A band-filling lower bound for the Hubbard model on the honeycomb lattice with second-neighbour bonds at n = 3/2

Spin-½ electrons move on an infinite two-dimensional lattice with sites A and B in each cell. Each cell's bonds, with the far end's cell offset in brackets, are of two types:
  α (first neighbours): A–B, B–A(1,0), B–A(0,1), with t = 1
  β (second neighbours): A–A(1,0), B–B(1,0), A–A(0,1), B–B(0,1), A–A(1,−1), B–B(1,−1), with t = −0.3
Each site has nine bonds.

  H = −Σ_bonds t T_ij + Σ_sites U d_i,

with T_ij = Σ_σ (c†_iσ c_jσ + h.c.), n_i = n_i↑ + n_i↓ and d_i = n_i↑ n_i↓. Here U = 6. There are n = 3/2 electrons per site, or 3 per cell, and e is the ground-state energy per site. How well does Pauli's principle for the Hubbard operators bound e?

Bounds are rounded outwards (lower ones down, upper ones up). Gaps and percentages come from the printed numbers.

All sites are equivalent, so a ground state averaged over lattice symmetries and spin rotations has ⟨n_iσ⟩ = 3/4. Split c_σ into ξ_σ = c_σ(1 − n_−σ) and η_σ = c_σ n_−σ. Their mean anticommutators are 1/4 and 3/4, with no cross term. On a site Σ_σ η†η = 2d and ξ†η = 0, so for any μ and λ, H − μN is a quadratic form in (ξ, η). Each level ε of the hopping matrix gives it the block [[ε − μ, ε − λ], [ε − λ, ε − μ + 3]]. Since 0 ≤ A†A ≤ {A, A†} for any sum A of these operators, the matching block of occupations lies between 0 and diag(1/4, 3/4). Its least energy f is the sum of the negative eigenvalues of that diagonal matrix times the form's block. They solve E² − τE + D = 0, with τ the product's trace and D its determinant. With both spins,
  e ≥ 1.5μ + 2 avg f(ε),
where avg is the mean over the levels.

At wave vector k the levels solve ε² − (1.2 cos k₁ + 1.2 cos k₂ + 1.2 cos(k₁ − k₂))ε − 2.46 − 1.64 cos k₁ − 1.64 cos k₂ + 0.18 cos 2k₁ + 0.36 cos(k₁ + k₂) − 1.64 cos(k₁ − k₂) + 0.18 cos 2k₂ + 0.36 cos(2k₁ − k₂) + 0.36 cos(k₁ − 2k₂) + 0.18 cos(2k₁ − 2k₂) = 0. Let w sum the products of t over the walks of j steps from A to each site. By j:
    1: 1 on B(−1,0), B(0,−1), B; −0.3 on A(−1,0), A(−1,1), A(0,−1), A(0,1), A(1,−1), A(1,0). Σw² = 3.54.
    2: 3.54 on A; −1.2 on 6 sites; 1.18 on 6 sites; −0.6 on 6 sites; 0.18 on 6 sites; 0.09 on 6 sites. Σw² = 31.929.
    3: 7.7 on 3 sites; −5.724 on A; −4.905 on 6 sites; 3.62 on 3 sites; 2.35 on 6 sites; −1.962 on 6 sites; −1.062 on 6 sites; 0.81 on 6 sites; 0.54 on 3 sites; 0.27 on 6 sites; −0.081 on 12 sites; −0.027 on 6 sites. Σw² = 462.63216.
    4: 31.929 on A; −23.736 on 3 sites; 19.826 on 6 sites; −18.288 on 3 sites; −12.516 on 6 sites; 8.8688 on 6 sites; 6.1354 on 6 sites; −5.22 on 6 sites; −3.696 on 3 sites; −2.28 on 6 sites; 1.7496 on 12 sites; −0.648 on 3 sites; 0.6372 on 6 sites; −0.432 on 6 sites; −0.324 on 6 sites; −0.108 on 6 sites; 0.0486 on 6 sites; 0.0324 on 12 sites; 0.0081 on 6 sites. Σw² ≈ 7987.1.
The moment M_j = avg ε^j is (−1)^j w at the start, and M_2j = Σw². These and longer walks give M_1 = 0, M_2 = 3.54, M_3 = 5.724, M_4 = 31.929, M_5 = 106.8948, M_6 = 462.63216, M_7 ≈ 1870.0 and M_8 ≈ 7987.1. Numbers marked ≈ are rounded from exact fractions, which the later steps use.

A site's |t| add up to 4.8, so x = ε/4.8 lies in [−1, 1], and any polynomial p(x) ≤ f there gives a bound. It suffices that p ≤ 0, p ≤ τ and p² − τp + D ≥ 0, which exact root isolation confirms. The mean of x^j is M_j/4.8^j, shown rounded where it is long.
  μ = 3.7, λ = 1.8: τ = ε − 1.45, D = −0.15ε − 0.121875, p = −2.521x² + 3.621x − 1.589, and 5.55 + 2(−1.589 − 2.521 × 59/384) gives e ≥ 1.5973.
  μ = 3.6, λ = 1.7: τ = ε − 1.35, D = −0.15ε − 0.136875, p = 1.12x⁴ − 0.702x³ − 2.843x² + 3.655x − 1.475, and 5.4 + 2(−1.475 − 2.843 × 59/384 − 0.702 × 53/1024 + 1.12 × 0.060148) gives e ≥ 1.6384.
  μ = 4, λ = 1.9: τ = ε − 1.75, D = −0.225ε + 0.073125, p = −9.534x⁶ + 14.452x⁵ + 0.698x⁴ − 6.929x³ − 2.05x² + 4.69x − 1.752, and 6 + 2(−1.752 − 2.05 × 59/384 − 6.929 × 53/1024 + 0.698 × 0.060148 + 14.452 × 0.041952 − 9.534 × 0.037826) gives e ≥ 1.7240.
For the last, with each entry rounded from its exact value:
ε | τ | D | roots | f | p
−4.8 | −6.550 | 1.153 | −6.369, −0.181 | −6.550 | −24.851
−3.6 | −5.350 | 0.883 | −5.179, −0.171 | −5.350 | −8.405
−2.4 | −4.150 | 0.613 | −3.997, −0.153 | −4.150 | −4.300
−1.2 | −2.950 | 0.343 | −2.829, −0.121 | −2.950 | −2.958
0 | −1.750 | 0.073 | −1.707, −0.043 | −1.750 | −1.752
1.2 | −0.550 | −0.197 | −0.797, 0.247 | −0.797 | −0.801
2.4 | 0.650 | −0.467 | −0.432, 1.082 | −0.432 | −0.439
3.6 | 1.850 | −0.737 | −0.337, 2.187 | −0.337 | −0.357
4.8 | 3.050 | −1.007 | −0.301, 3.351 | −0.301 | −0.425

Upper bounds come from trial states. Uncorrelated sites, filled at random so as to minimize just the on-site terms, have energy 3. A Hartree–Fock state with no appreciable local spins and about equal densities on all sites gives e ≤ 1.9854. Separate strips holding 13/18 of the bonds, in matrix-product states of bond dimension 120, give e ≤ 1.9905. A gap is the distance from a lower bound to 1.9854, relative to the energy 3 − 1.9854 = 1.0146 gained over the uncorrelated sites.

Higher degrees use longer walks:
highest degree allowed | μ | λ | lower bound | gap | seconds
2 | 3.7 | 1.8 | 1.5973 | 38% | 0.3
4 | 3.6 | 1.7 | 1.6384 | 34% | 0.2
6 | 4 | 1.9 | 1.7240 | 26% | 0.2
8 | 3.97 | 1.87 | 1.7315 | 25% | 0.3
12 | 3.96 | 1.81 | 1.7348 | 25% | 0.4
16 | 3.95 | 1.78 | 1.7357 | 25% | 1
24 | 3.96 | 1.77 | 1.7369 | 24% | 1

Bounding the two parts of H separately gives −1.3969 for the free band (at degree 24) and 3 for the on-site term, or 1.6031 together, a gap of 38%. The table's last row closes 35% of that. With λ = μ, so that no multiple of ξ†η = 0 is added to H − μ Σ c†c, degree 24 gives 0.5317 in place of 1.7369.

Anderson's bound instead spreads one cell of H − μN over equivalent terms of an operator h on the sites B00 A01 B01 A10 B10 A11, numbered from 1, and takes its lowest level over all particle numbers. Sites are named by position, so B10 is site B of cell (1,0). The best weights, at μ = 5.8, round to
  h = −3(T_12 + T_14 + T_23 + T_36 + T_45 + T_56)/6 + 1.8(T_13 + T_15 + T_24 + T_26 + T_35 + T_46)/6 + 12(d_1 + d_2 + d_3 + d_4 + d_5 + d_6)/6 − 11.6(n_1 + n_2 + n_3 + n_4 + n_5 + n_6)/6.
With 0, 1, 2, … electrons the lowest levels are about 0.00, −2.73, −5.47, −7.87, −10.27, −11.93, −13.46, −14.07, −14.352, −14.351, −14.310, −12.87, −11.20. The proved minimum gives e ≥ [−14.3521 + 5.8 × 3]/2 ≥ 1.5239. A separate certificate, not shown, has less rounded coefficients, and its own minimum over all particle numbers gives 1.5244.
Below, U varies, and new upper bounds are from mean-field states.
U | separate parts | degree 24 | cluster | upper bound
1.5 | −0.6469 | −0.5814 | −0.8750 | −0.5458
3 | 0.1031 | 0.2017 | −0.0644 | 0.2979
6 | 1.6031 | 1.7369 | 1.5244 | 1.9854
12 | 4.6031 | 4.7694 | 4.6264 | 5.1864
24 | 10.6031 | 10.7959 | 10.7135 | 11.2128
The cluster never beats the degree-24 bound here.

Result: 1.7369 ≤ e ≤ 1.9854, a gap of 24%. The lower bound comes from band filling at degree 24, by a separate certificate that is not shown.